Closed-form bounds for a benzenoid C₃₁H₁₇ radical of eight rings in the Hubbard model

The molecule is C₃₁H₁₇, with the SMILES [CH]1C=C2C(=CC3=CC=C4C5=CC=CC=C5C5=C6C(=CC=C5)C=C2C3=C46)C2=CC=CC=C12. Its 31 carbons, numbered in that order, have one π orbital each, and the 38 bonds are 1–2–…–21, 22–23–24–25, 26–27–28–29–30–31, 1–31, 3–23, 4–26, 6–24, 9–25, 10–15, 16–21, 17–25, 18–22 and 26–31. The Hamiltonian is H = −t Σ hᵢⱼ + U Σ nᵢ↑nᵢ↓, where hᵢⱼ = Σσ (c†ᵢσ cⱼσ + h.c.) hops along a bond. Here t = 1 and U = 12, so energies are in units of t.

We bracket E₀, the lowest energy of this finite lattice model with 31 π electrons, from the bond graph and its spectrum. Working figures are rounded, while bounds come from interval arithmetic.

Bounds are rounded outwards (lower ones down, upper ones up), and working figures to the nearest. Gaps and percentages come from the printed bounds.

The graph is bipartite, with the 16 atoms 1, 3, 5, 7, 9, 11, 13, 15, 17, 19, 21, 22, 24, 26, 28 and 30 on one sublattice and 15 on the other, so by Lieb's theorem the ground state has spin 1/2. Its adjacency matrix A has one zero eigenvalue, and the others are ±x, where y = x² solves y¹⁵ − 38y¹⁴ + 644y¹³ − … − 6050 = 0. So x = 2.65780, 2.42405, 2.14735, 2.05901, 1.79857, 1.58725, 1.48914, 1.35055, 1.30916, 1.16781, 1, 0.90537, 0.81923, 0.68888 and 0.60883. Dropping the repulsion gives E₀ ≥ −2Σx ≥ −44.026.

Langer and Mattis's bound splits H − 93 by spin, into two copies of Tσ + 3Σsᵢ(nᵢσ − ½), where Tσ is one spin's hopping and sᵢ = 2nᵢ,−σ − 1 = ±1 is conserved. With s the diagonal matrix of those signs, each is at least −½tr√(A² + 9 − 3(As + sA)). Changing sign on one sublattice reverses only the last term, so by concavity it can be dropped:
E₀ ≥ 93 − tr√(A² + 9) ≈ 93 − 2(4.0080 + 3.8569 + 3.6893 + 3.6386 + 3.4978 + 3.3940 + 3.3493 + 3.2900 + 3.2732 + 3.2193 + 3.1623 + 3.1336 + 3.1098 + 3.0781 + 3.0612) − 3 = −11.5228, and the certified bound is E₀ ≥ −11.523.

Counting closed walks avoids the eigenvalues. From tr A² = 76, Jensen's inequality gives E₀ ≥ 93 − 31√(76/31 + 9) ≥ −11.905. The graph has 38 bonds, 59 two-bond paths, 94 three-bond paths, 14 three-armed stars and eight 6-cycles, so tr A⁴ = 2×38 + 4×59 = 312 and tr A⁶ = 2×38 + 12×59 + 6×94 + 12×14 + 12×8 = 1612. The Gauss rule with these moments of y = x² has nodes at the roots of 974y² − 6565y + 6292, 1.157 and 5.583, with weights 21.933 and 9.067. It can only overestimate √(y + 9), whose fourth derivative is negative, so E₀ ≥ −11.526, which recovers 99% of the 0.382 that Jensen lost.

For upper bounds, let the two spins fill the negative levels of −A with opposite staggered potentials ±Δ. At Δ = 5.8, with ω = √(x² + Δ²), each eigenvalue ±x contributes −x²/ω to the hopping energy and Δ/ω to the total staggered moment.

x | eigenvalues | ω | x²/ω | Δ/ω
2.65780 | 2 | 6.37996 | 1.10720 | 0.90910
2.42405 | 2 | 6.28618 | 0.93475 | 0.92266
2.14735 | 2 | 6.18475 | 0.74556 | 0.93779
2.05901 | 2 | 6.15463 | 0.68883 | 0.94238
1.79857 | 2 | 6.07247 | 0.53271 | 0.95513
1.58725 | 2 | 6.01327 | 0.41897 | 0.96453
1.48914 | 2 | 5.98812 | 0.37032 | 0.96858
1.35055 | 2 | 5.95516 | 0.30629 | 0.97395
1.30916 | 2 | 5.94591 | 0.28825 | 0.97546
1.16781 | 2 | 5.91640 | 0.23051 | 0.98033
1.00000 | 2 | 5.88558 | 0.16991 | 0.98546
0.90537 | 2 | 5.87024 | 0.13964 | 0.98803
0.81923 | 2 | 5.85757 | 0.11458 | 0.99017
0.68888 | 2 | 5.84077 | 0.08125 | 0.99302
0.60883 | 2 | 5.83187 | 0.06356 | 0.99454
0.00000 | 1 | 5.80000 | 0.00000 | 1.00000

The hopping energy is −12.38466, and the moment per atom is m = 0.966525. Each atom's double occupancy is (1 − mᵢ²)/4, and uneven moments only lower the total, so this spin-density wave's repulsion is at most 93(1 − m²) ≈ 6.12214, and E₀ ≤ −6.262. A self-consistent unrestricted determinant reaches −6.266.

A product of singlets puts the six-electron ground state on the hexagons {1, 2, 3, 4, 26, 31}, {6, 7, 8, 9, 24, 25}, {10, 11, 12, 13, 14, 15} and {16, 17, 18, 19, 20, 21} (at most −1.3998 each) and the two-electron one on 22–23, 27–28 and 29–30 (6 − √40 = −0.3246 each), and leaves one electron on atom 5. The other 11 bonds average to zero, so E₀ ≤ −6.572.

With the product of singlets, −11.523 ≤ E₀ ≤ −6.572, a gap of 75% of that state's binding energy from separate atoms. Redoing the closed-form constructions at other U gives:

U | E₀ ≥ | ≤ spin-density wave | ≤ product of singlets | gap to the best of these
0.5 | −40.469 | −40.155 | −34.397 | 0.78%
1 | −37.287 | −36.285 | −31.089 | 2.8%
2 | −31.936 | −28.597 | −25.345 | 12%
4 | −24.308 | −17.374 | −17.160 | 40%
8 | −15.858 | −9.267 | −9.608 | 65%
16 | −8.972 | −4.719 | −4.979 | 80%